A ground-state bootstrap for a spin-½ chain of period two with XIX, ZXZ, ZX and X terms

Each cell n ∈ ℤ has two spins ½, with Pauli matrices (Xₙ, Yₙ, Zₙ) and (X′ₙ, Y′ₙ, Z′ₙ), and

H = Σₙ [XₙXₙ₊₁ − 0.25 ZₙX′ₙZₙ₊₁ − 1.5 Z′ₙXₙ₊₁ + 0.5 Xₙ].

Without a trial state, bound ⟨ZₙX′ₙZₙ₊₁⟩ and the energy per cell, e, in every translation-invariant ground state.

Bounds are rounded outwards (lower ones down, upper ones up). Widths and percentages come from the printed bounds.

A ground state is stationary and no local operator A can lower its energy, so ⟨[H, A]⟩ = 0 and ⟨A†[H, A]⟩ ≥ 0. For example,

[H, Xₙ] = 2i(−0.25Zₙ₋₁X′ₙ₋₁Yₙ − 0.25YₙX′ₙZₙ₊₁),
[H, Zₙ] = 2i(−0.5Yₙ + 1.5Z′ₙ₋₁Yₙ − Xₙ₋₁Yₙ − YₙXₙ₊₁),
[H, X′ₙ] = 2i(−1.5Y′ₙXₙ₊₁),
[H, Z′ₙ] = 2i(0.25ZₙY′ₙZₙ₊₁).

A semidefinite program over locally translation-invariant density matrices on five spins (ordered 1, 1′, 2, …) gives only ⟨ZₙX′ₙZₙ₊₁⟩ ≥ −1. Each line adds one equation, or the real part of one inequality, rescaled and with its strings translated to the origin. It was picked for its gain and brevity, from up to 12 violated ones tried at that step. Its value at the previous optimum and the program's new bound follow. Any last steps that gained almost nothing are left out.
- A = X′₁ + iY′₁X₂: ⟨12Z′₁X₂ + Z₁X′₁Z₂⟩ ≥ 12 (was −1.00), and now ⟨ZₙX′ₙZₙ₊₁⟩ ≥ −0.001.

Starting afresh from ⟨ZₙX′ₙZₙ₊₁⟩ ≤ 1:
- A = X′₁ + iY′₁X₂: ⟨12Z′₁X₂ + Z₁X′₁Z₂⟩ ≥ 12 (was 1.00), and now ⟨ZₙX′ₙZₙ₊₁⟩ ≤ 0.166.

Starting afresh from e ≤ 3.007:
- A = Z₂ − iZ′₁Y₂ − Z′₁Z₂: ⟨17X₁ − 8Z′₁ − 4X₁Z′₁ − 11Z′₁X₂ + 12X₁X₂ − 4Z′₁X₃ − 4X₁Z′₁X₂ − Z₁X′₁Z₂ − 4Z′₁X₂X₃⟩ ≤ −8 (was 63.89), and now e ≤ 0.715.
- A = X′₁ + iY′₁X₂: ⟨12Z′₁X₂ + Z₁X′₁Z₂⟩ ≥ 12 (was −12.02), and now e ≤ −0.545.
- A = 2X′₁Z₂ + Y′₁Y₂ − iY′₁Z₂: ⟨14X₁ + 4Z′₁ + 8X₁Z′₁ + 4Z′₁X₂ + 24X₁X₂ + 8Z′₁X₃ + 8X₁Z′₁X₂ − Z₁X′₁Z₂ + 8Z′₁X₂X₃⟩ ≤ −2 (was 53.71), and now e ≤ −1.391.

The state may be averaged over complex conjugation and over the Pauli strings that commute with H, which settles many equations. With the remaining ones that fit the window (for single strings A within it), and the inequalities of all A on k adjacent spins, the bounds are as follows. Widths are those of e, relative to the estimate |e| ≈ 2.50892 from the trial state below.

spins | k | equations | ⟨ZₙX′ₙZₙ₊₁⟩ | e | width / |e| | time
3 | 1 | 0 | −0.001 to 1 | −2.751 to 0.001 | 110% | 0.06 s
4 | 1 | 0 | −0.001 to 1 | −2.533 to 0.001 | 101% | 0.08 s
5 | 3 | 4 | 0.071 to 0.147 | −2.510 to −1.910 | 24% | 0.5 s
6 | 3 | 8 | 0.071 to 0.131 | −2.509 to −1.937 | 23% | 0.8 s
7 | 4 | 48 | 0.07139 to 0.109 | −2.509 to −2.180 | 13% | 30 s

A matrix-product state of bond dimension 16 has ⟨ZₙX′ₙZₙ₊₁⟩ = 0.0714 and proves e ≤ −2.50892. On seven spins:

conditions | ⟨ZₙX′ₙZₙ₊₁⟩
equations only | −0.709 to 0.768
equations, k = 1 | −0.001 to 0.768
equations, k = 2 | 0.056 to 0.150
equations, k = 3 | 0.071 to 0.130
equations, k = 4 | 0.07139 to 0.109
e ≤ −2.50892 only | 0.0687 to 0.0742
equations, k = 4, e ≤ −2.50892 | 0.07139 to 0.07151

The interval from commutators, of width 0.03761, is 6.8 times wider than the one from the trial energy, of width 0.0055. Without a trial state, the best bounds are 0.07139 ≤ ⟨ZₙX′ₙZₙ₊₁⟩ ≤ 0.109 and −2.509 ≤ e ≤ −2.180. They come from the first table's row for seven spins. The programs' certificates are not printed.